The valence s population of Se in triplet Se₂ from density matrices under an energy cap

Se₂ has a bond of 2.19 Å along z. Ĥ is the Coulomb Hamiltonian of 12 electrons (56 more are frozen) in 8 orbitals: 7σg² 7σu² 8σg² 4πu⁴ 4πg² of Hartree–Fock (ROHF) in cc-pVTZ, and the virtual combination closest to the STO-3G space. Its rounded integrals define a finite-basis problem, not the continuum one. Energies are in mEh, with totals counted from E(ROHF) = −4799.782 Eh. The spin-averaged Fock levels are 7σg −985, 7σu −774, 8σg −464, 4πu −418, 4πg −184 and 8σu 209. Percentages are uncertified weights of vectors in excitations i → a of the ROHF determinant (only the largest are listed).

ψ is the lowest of 48 ³B₁g states (in D₂h), and A is the valence s population of Se, the number of electrons in that atomic orbital, averaged over the 2 such atoms. Operators are projected on these states. Atomic orbitals are the valence STO-3G functions, projected on the active orbitals and Löwdin-orthogonalized. Enclose ⟨A⟩ in ψ by semidefinite programs over the 202 elements of the spin-averaged one- and two-electron density matrices, given the electron number N, the spin S and an upper bound U on the energy. Only the mean of S² is imposed, which is weaker than working in the state of largest S_z. Bounds are rounded outwards. Widths are taken from the printed bounds; other table entries, intermediate steps and diagnostics use unrounded values.

The one-electron matrix of A has the rounded eigenvalues 0 (×6), 0.5 (×2). Filling the unrounded ones from either end with 7 up spins and 5 down spins gives A₋ = 0.5 ≤ A ≤ A₊ = 2. Shell by shell, ROHF gives 2×0.4585 (7σg) + 2×0.4603 (7σu) + 2×0.0415 (8σg) ≈ 1.921. Every state has ⟨O†O⟩ ≥ 0 for O ~ aa (D), a†a† (Q) and a†a (G), and ⟨O†O + OO†⟩ ≥ 0 for aaa (T1) and a†aa (T2). For O ~ a†a that keep its spin and spatial symmetry, the eigenstate ψ also obeys 2 Brillouin equations ⟨[Ĥ, O]⟩ = 0 (B) and, being the lowest, stability, ⟨[O†, [Ĥ, O]]⟩ ≥ 0 (St). So ⟨A⟩ lies between the extremes of A over all density matrices that pass these tests and have ⟨Ĥ⟩ ≤ U; no gap is needed. With U = −46.43, from full CI, verified dual solutions give these intervals, whose widths are in units of 0.00515, the distance from ROHF's 1.92070 to the uncertified true 1.92585:
conditions | largest block | seconds | energy ≥ | ⟨A⟩ | width
D and occupations ≤ 2 | 10 | 0.24 | −6285 | [−0.01, A₊] | 390
DQ | 10 | 0.36 | −187 | [1.71, A₊] | 56
DQG | 12 | 0.59 | −50.8 | [1.895, 1.951] | 11
DQG + B | 12 | 0.69 | −50.8 | [1.915, 1.932] | 3.3
DQG + T1 + T2 | 80 | 9.1 | −47.5 | [1.911, 1.939] | 5.4
DQG + T1 + T2 + B | 80 | 9.0 | −47.5 | [1.9218, 1.9289] | 1.4

B removes 70% of the DQG width. It cannot raise the energy bound, since the relaxed set is closed under orbital rotations. T1 and T2 take the distance from that bound to U from 4.37 to 1.07, for which a square-root law predicts a width of 0.056×√(1.07/4.37) ≈ 0.028; it is 0.028. Keeping occupations between 0 and 2, DQG + B gives [1.914, 1.932] without D, [1.77, 1.95] without Q and [1.75, 1.99] without G.

On states of this N and S, with the squares O†O sorted by O's spin, the DQG certificates read, with rounded multipliers, A − 1.895 ⪰ 0.00377(U − Ĥ) + squares, whose mean in ψ includes 39% from singlet Q, 38% from singlet G and 12% from triplet G; and 1.951 − A ⪰ 0.00262(U − Ĥ) + squares, whose mean in ψ includes 53% from singlet Q, 28% from singlet G and 9.6% from triplet G. DQG's extreme one-electron density matrices (uncertified) differ most in:
element | of A | at the minimum | in ψ | at the maximum
7σu–8σu | 0.135 | −0.081 | 0.021 | 0.123
8σu | 0.04 | 0.052 | 0.045 | 0.063
8σg | 0.042 | 1.962 | 1.962 | 1.951
7σg | 0.458 | 1.996 | 1.998 | 1.998
The minimum has |⟨[Ĥ, O]⟩| = 160 for the rotation of 7σu into 8σu, and a violated doublet T2 condition, led by a†(4πg) a(8σg) a(8σu). The maximum has |⟨[Ĥ, O]⟩| = 160 for the rotation of 7σu into 8σu, and a violated doublet T2 condition, led by a†(4πg) a(8σg) a(8σu).

Looser caps give these intervals, beside the extremes over genuine states under the same cap:
cap U | all ³B₁g states (uncertified) | DQG | DQG + B | DQG + B + St
none | – | [0.33, A₊] | [0.44, A₊] | [0.92, A₊]
0 (ROHF) | [1.81, 1.99] | [1.80, 2.00] | [1.859, 1.945] | [1.859, 1.945]
−44.5 (CISD) | [1.906, 1.943] | [1.888, 1.956] | [1.912, 1.933] | [1.912, 1.933]
−46.43 (full CI) | [1.9244, 1.9273] | [1.895, 1.951] | [1.915, 1.932] | [1.915, 1.932]

Under the ROHF and CISD caps, DQG + B gives a narrower interval than perfect knowledge of which density matrices belong to states would. With no cap, B and St leave 65% of DQG's interval, and B alone 93%. The ROHF value, 1.920696, is first excluded by DQG + T1 + T2 + B, and that proves that correlation in this space raises ⟨A⟩ by 0.0011 to 0.0083.